Band minimum with anisotropic spin–orbit coupling, in a hexagonal lattice with plane group p31m

A spin-½ particle in the infinite plane has H = p² + 0.3 p₁σy − 0.15 p₂σx + V, where p₁ and p₂ are the components of −i∇ along ∇x and across it (on the side of ∇y), and

V = 0.2 C₁ − 0.1 C₂ + 0.1 C₃
C₁ = cos x + cos y + cos(x − y)
C₂ = cos(2x − y) + cos(x − 2y) + cos(x + y)
C₃ = sin(2x − y) − sin(x − 2y) − sin(x + y)

The coordinates are the phases bᵢ·r of the cell's reciprocal basis, so ∇² = ∂x² + ∂x∂y + ∂y², with energies in units of ħ²b₁²/2m. Reciprocal vectors G = (h, j) have integer entries, and |G|² = h² + hj + j². Bound its least energy E₁ over all Bloch vectors.

Bounds are rounded outwards (lower ones down, upper ones up), and squared distances are rounded up. Percentages come from the printed numbers.

Term by term V ≥ −(0.2×3 + 0.1×3 + 0.1×3) = −1.2, and subdividing the cell proves V ≥ v = −0.601. First bound E₀, the least energy of p² + V, whose eigenfunction is positive and so fully symmetric.

function | t = p² | mean square
f₁ = 1 | 0 | 1
f₂ = cos x + cos y + cos(x − y) | 1 | 3/2
f₃ = cos(2x − y) + cos(x − 2y) + cos(x + y) | 3 | 3/2
f₄ = sin(2x − y) − sin(x − 2y) − sin(x + y) | 3 | 3/2
f₅ = cos 2x + cos 2y + cos(2x − 2y) | 4 | 3/2
f₆ = cos(3x − 2y) + cos(3x − y) + cos(2x − 3y) + cos(2x + y) + cos(x − 3y) + cos(x + 2y) | 7 | 3
f₇ = sin(3x − 2y) + sin(3x − y) − sin(2x − 3y) − sin(2x + y) − sin(x − 3y) − sin(x + 2y) | 7 | 3

C₁f₁ = f₂
C₂f₁ = f₃
C₃f₁ = f₄
Vf₁ = 0.2 f₂ − 0.1 f₃ + 0.1 f₄
C₁f₂ = (3/2) f₁ + f₂ + f₃ + (1/2) f₅
C₂f₂ = f₂ + f₅ + (1/2) f₆
C₃f₂ = (1/2) f₇
Vf₂ = 0.3 f₁ + 0.1 f₂ + 0.2 f₃ − 0.05 f₆ + 0.05 f₇

Orthogonal to f₁ and f₂, p² + V ≥ t + v ≥ 3 − 0.601 = 2.399. So E = −0.069 is a lower bound if the Schur complement of p² + V − E on f₁ and f₂ is nonnegative. Each other function lowers that by at most the product of its couplings over t + v − E, which leaves [[a, b], [b, c]], with
a = 0.069 − 0.03/2.468 ≥ 0.0568
c = 1.7535 − 0.06/2.468 − 0.015/6.468 ≥ 1.7268
|b| = |0.3 + 0.03/2.468| ≤ 0.3122
As a > 0 and ac ≥ b², E₀ ≥ −0.069. From above, f₁ + u f₂ has energy (0.6 u + 1.65 u²)/(1 + 1.5 u²), and u = −0.17 gives E₀ ≤ −0.052. More functions give −0.06523 ≤ E₀ ≤ −0.06522.

Without V the least energy is min [p² − 0.3 |p|] = −0.0225, so E₁ ≥ −0.6235. Multiplying the minimizing spinor plane wave by that eigenfunction gives E₁ ≤ E₀ − 0.0225 ≤ −0.0877. Completing squares, H = (p₁ + 0.15σy)² + (p₂ − 0.075σx)² − 0.028125 + V. A gauge field, even a matrix one, can't bring the kinetic energy below that of the spinor's modulus, so this diamagnetic inequality gives E₁ ≥ E₀ − 0.028125 ≥ −0.0934. Or give a share s of p² to the spin terms and the rest to V, and add the two parts' least energies. These rows include the best of s = 0.1, 0.2, …, 0.9:

s | spin part ≥ | lattice part ≥ | E₁ ≥
0.2 | −0.1125 | −0.0795 | −0.1920
0.4 | −0.0563 | −0.1012 | −0.1575
0.6 | −0.0375 | −0.1380 | −0.1755

V's symmetries that keep the two axes, with the spin turned to match, and time reversal leave 1/4 of the zone, a quadrilateral with corners Γ = (0, 0), M = (1/2, 0), K = (1/3, 1/3) and K′ = (−1/3, 2/3). Keep 74 spinor waves, and use H ≥ p² − 0.3 |p| − 0.601 on the rest, with |p| ≥ |G| − max |k|, in a Schur complement at energy 0.4, to get a lower matrix. Cut the domain into cells, and let μ be the lower matrix's least eigenvalue at k, which is at most the lowest band there. For any point c, μ − |k − c|² is concave in k, so its least value at the corners bounds the whole cell. With rounded entries, eight triangles give E₁ ≥ −0.0893:

corners | μ there | c | squared distance to c | least difference
(−1/6, 1/3), (1/6, 1/6), K′ | −0.0328, −0.0633, 0.0575 | (0.04, 0.3) | 0.0370, 0.0170, 0.1370 | −0.0803
Γ, (1/8, 0), (1/12, 1/12) | −0.0679, −0.0877, −0.0844 | (0.12, 0.02) | 0.0172, 0.0004, 0.0031 | −0.0881
Γ, (1/6, 1/6), (−1/6, 1/3) | −0.0679, −0.0633, −0.0328 | (0.06, 0.1) | 0.0196, 0.0230, 0.0530 | −0.0875
(1/12, 1/12), (1/4, 0), (1/6, 1/6) | −0.0844, −0.0792, −0.0633 | (0.15, 0.05) | 0.0034, 0.0075, 0.0159 | −0.0878
(1/8, 0), (1/4, 0), (1/12, 1/12) | −0.0877, −0.0792, −0.0844 | (0.15, 0.02) | 0.0016, 0.0084, 0.0043 | −0.0893
(1/6, 1/6), K, K′ | −0.0633, 0.0575, 0.0575 | (0.04, 0.3) | 0.0170, 0.0970, 0.1370 | −0.0803
(1/6, 1/6), M, K | −0.0633, 0.0185, 0.0575 | (0.17, 0.17) | 0.0001, 0.0817, 0.0801 | −0.0634
(1/4, 0), M, (1/6, 1/6) | −0.0792, 0.0185, −0.0633 | (0.24, 0.02) | 0.0003, 0.0628, 0.0162 | −0.0795

Ritz's value at about (0.150, 0), found by the bisection below, gives E₁ ≤ −0.088226. The slack is the distance to the best upper bound, as a share of E₀ − E₁ ≈ 0.0230. Now bisect the worst cell repeatedly, each half keeping its parent's bound if that is better. Here the corner values and distances aren't rounded.

method | E₁ ≥ | slack | time
diamagnetic | −0.0934 | 22% | –
sharing, s = 0.4 | −0.1575 | 301% | –
two triangles | −0.1111 | 99% | 13 ms
eight triangles | −0.08865 | 1.8% | 77 ms
30 triangles | −0.088231 | 0.022% | 0.3 s

So −0.088231 ≤ E₁ ≤ −0.088226. At Γ the band is at least −0.0679, so the minimum isn't there. The spin terms gain between 1.02 and 1.03 times what they do without V. At other couplings:

spin–orbit terms times | E₀ − E₁ | without V | a near-best k
0.5 | [0.0057, 0.0058] | 0.0056 | (0.08, 0)
1 | [0.0229, 0.0231] | 0.0225 | (0.15, 0)
1.5 | [0.0517, 0.0518] | 0.0506 | (0.22, 0)